Anticommuting sets for the transverse-field Ising model on an infinite decorated chain of three sites per cell

Each site has a spin ½ with Pauli matrices X, Y, Z, and a string is a product of these. H is the sum of h over all shifts of the site numbers by multiples of 3. Enclose the ground-state energy per cell, e₀, for
  (a) h = −4Z₁Z₂ − 4Z₁Z₃ − 4Z₁Z₄ − 4Z₁Z₅ − 4Z₂Z₅ − 4Z₃Z₆ − X₁ − X₂ − X₃
  (b) h = −Z₁Z₂ − Z₁Z₃ − Z₁Z₄ − Z₁Z₅ − Z₂Z₅ − Z₃Z₆ − 4X₁ − X₂ − 5X₃
  (c) h = 2Z₁Z₂ + Z₁Z₃ + Z₁Z₄ + Z₁Z₅ + Z₂Z₅ + 2Z₃Z₆ − 2X₁ − 5X₂ − 3X₃

Bounds are rounded outwards (lower ones down, upper ones up). Percentages come from the rounded numbers as printed.

(a) Giving each term its own lowest eigenvalue, e₀ ≥ −27. After averaging the state over shifts, a string and its shifts have the same mean. These terms anticommute:
  Z₁Z₂ with X₁, X₂
  Z₁Z₃ with X₁, X₃
  Z₁Z₄ with X₁, X₄
  Z₁Z₅ with X₁, X₅
  Z₂Z₅ with X₂, X₅
  Z₃Z₆ with X₃, X₆
A sum Σ aP of mutually anticommuting strings squares to Σ a², so it is at least −√(Σ a²). Splitting the terms into such groups,
  −X₁ − 4Z₁Z₂ ≥ −√(1 + 16) = −√17
  −X₂ − 4Z₂Z₅ ≥ −√(1 + 16) = −√17
  −X₃ − 4Z₁Z₃ ≥ −√(1 + 16) = −√17
  −4Z₁Z₄ − 4Z₁Z₅ − 4Z₃Z₆ ≥ −12 (term by term)
and e₀ ≥ −12 − 3√17 ≥ −24.3694.

Putting a = ⟨P⟩ gives Σ⟨P⟩² ≤ 1 on any such set. These inequalities can be added with weights, even where the sets overlap. The weighted sets
  1 × {Z₁Z₂, X₁}
  1 × {Z₁Z₃, X₃}
  1 × {Z₁Z₄, X₁}
  1 × {Z₁Z₅, X₅}
  1 × {Z₂Z₅, X₂}
  1 × {Z₃Z₆, X₃}
add up to ⟨Z₁Z₂⟩² + ⟨Z₁Z₃⟩² + ⟨Z₁Z₄⟩² + ⟨Z₁Z₅⟩² + ⟨Z₂Z₅⟩² + ⟨Z₃Z₆⟩² + 2⟨X₁⟩² + 2⟨X₂⟩² + 2⟨X₃⟩² ≤ 6. By Cauchy–Schwarz, with each squared coupling divided by its coefficient in that sum,
  ⟨h⟩² ≤ 6·(16 + 16 + 16 + 16 + 16 + 16 + 1/2 + 1/2 + 1/2) = 585,
so e₀ ≥ −3√65 ≥ −24.1868.

For an upper bound, take the uniform mixture with Z₁Z₂ = Z₁Z₃ = Z₁Z₄ = 1, repeated every three sites. Only products of the fixed strings have nonzero means, so ⟨Z₁Z₅⟩ = ⟨Z₂Z₅⟩ = ⟨Z₃Z₆⟩ = 1, ⟨X₁⟩ = ⟨X₂⟩ = ⟨X₃⟩ = 0. This gives ⟨h⟩ = −4 − 4 − 4 − 4 − 4 − 4 = −24.

Hence −24.1868 ≤ e₀ ≤ −24, a gap of 0.78% of the trial energy's depth below the spectrum's mean (at 0). A ring of 12 sites gives −24.098 (uncertified).

(b) Term by term, e₀ ≥ −16. Grouping the terms,
  −4X₁ − Z₁Z₂ ≥ −√(16 + 1) = −√17
  −X₂ − Z₂Z₅ ≥ −√(1 + 1) = −√2
  −5X₃ − Z₁Z₃ ≥ −√(25 + 1) = −√26
  −Z₁Z₄ − Z₁Z₅ − Z₃Z₆ ≥ −3 (term by term)
and e₀ ≥ −3 − √2 − √17 − √26 ≥ −13.6364.

The weighted sets
  3 × {Z₁Z₂, X₁}
  5 × {Z₁Z₃, X₃}
  3 × {Z₁Z₄, X₁}
  3 × {Z₁Z₅, X₁}
  3 × {Z₂Z₅, X₂}
  5 × {Z₃Z₆, X₃}
add up to 3⟨Z₁Z₂⟩² + 5⟨Z₁Z₃⟩² + 3⟨Z₁Z₄⟩² + 3⟨Z₁Z₅⟩² + 3⟨Z₂Z₅⟩² + 5⟨Z₃Z₆⟩² + 9⟨X₁⟩² + 3⟨X₂⟩² + 10⟨X₃⟩² ≤ 22. By Cauchy–Schwarz,
  ⟨h⟩² ≤ 22·(1/3 + 1/5 + 1/3 + 1/3 + 1/3 + 1/5 + 16/9 + 1/3 + 25/10) = 6281/45,
so e₀ ≥ −11.8144.

For an upper bound, take these blocks side by side (unnormalized, with Z = 1 on ↑), repeated every three sites:
  5|↑↑⟩ + 4|↑↓⟩ + 2|↓↑⟩ + 2|↓↓⟩ on sites 1 and 3, with ⟨X₁⟩ = 36/49, ⟨Z₁⟩ = 33/49, ⟨X₃⟩ = 48/49, ⟨Z₃⟩ = ⟨Z₁Z₃⟩ = 9/49
  6|↑⟩ + |↓⟩ on site 2, with ⟨X₂⟩ = 12/37, ⟨Z₂⟩ = 35/37
A term's mean is the product of its parts' means in the blocks. This gives ⟨h⟩ = −(33/49)·(35/37) − 9/49 − (33/49)·(33/49) − (33/49)·(35/37) − (35/37)·(35/37) − (9/49)·(9/49) − 4·(36/49) − 12/37 − 5·(48/49) ≤ −11.0009.

Hence −11.8144 ≤ e₀ ≤ −11.0009, a gap of 7.4% of the trial energy's depth below the spectrum's mean (at 0). A ring of 12 sites gives −11.102.

(c) Term by term, e₀ ≥ −18. Grouping the terms,
  −2X₁ + Z₁Z₃ ≥ −√(4 + 1) = −√5
  −5X₂ + 2Z₁Z₂ ≥ −√(25 + 4) = −√29
  −3X₃ + 2Z₃Z₆ ≥ −√(9 + 4) = −√13
  Z₁Z₄ + Z₁Z₅ + Z₂Z₅ ≥ −3 (term by term)
and e₀ ≥ −3 − √5 − √13 − √29 ≥ −14.2268.

The weighted sets
  4 × {Z₁Z₂, X₂}
  1 × {Z₁Z₃, X₁}
  1 × {Z₁Z₃, X₃}
  2 × {Z₁Z₄, X₁}
  2 × {Z₁Z₅, X₅}
  2 × {Z₂Z₅, X₂}
  4 × {Z₃Z₆, X₃}
add up to 4⟨Z₁Z₂⟩² + 2⟨Z₁Z₃⟩² + 2⟨Z₁Z₄⟩² + 2⟨Z₁Z₅⟩² + 2⟨Z₂Z₅⟩² + 4⟨Z₃Z₆⟩² + 3⟨X₁⟩² + 8⟨X₂⟩² + 5⟨X₃⟩² ≤ 16. By Cauchy–Schwarz,
  ⟨h⟩² ≤ 16·(4/4 + 1/2 + 1/2 + 1/2 + 1/2 + 4/4 + 4/3 + 25/8 + 9/5) = 2462/15,
so e₀ ≥ −12.8115.

For an upper bound, take the state, repeated every three sites:
  3|↑↑↑⟩ + 4|↑↑↓⟩ + 4|↑↓↑⟩ + 5|↑↓↓⟩ + 5|↓↑↑⟩ + 4|↓↑↓⟩ + 4|↓↓↑⟩ + 3|↓↓↓⟩ on sites 1, 2 and 3, with ⟨X₁⟩ = 31/33, ⟨Z₁⟩ = ⟨Z₂⟩ = ⟨Z₃⟩ = 0, ⟨X₂⟩ = ⟨X₃⟩ = 32/33, ⟨Z₁Z₂⟩ = ⟨Z₁Z₃⟩ = −8/33
This gives ⟨h⟩ = 2·(−8/33) − 8/33 − 2·(31/33) − 5·(32/33) − 3·(32/33) = −114/11 ≤ −10.3636.

Hence −12.8115 ≤ e₀ ≤ −10.3636, a gap of 24% of the trial energy's depth below the spectrum's mean (at 0). A ring of 12 sites gives −11.024.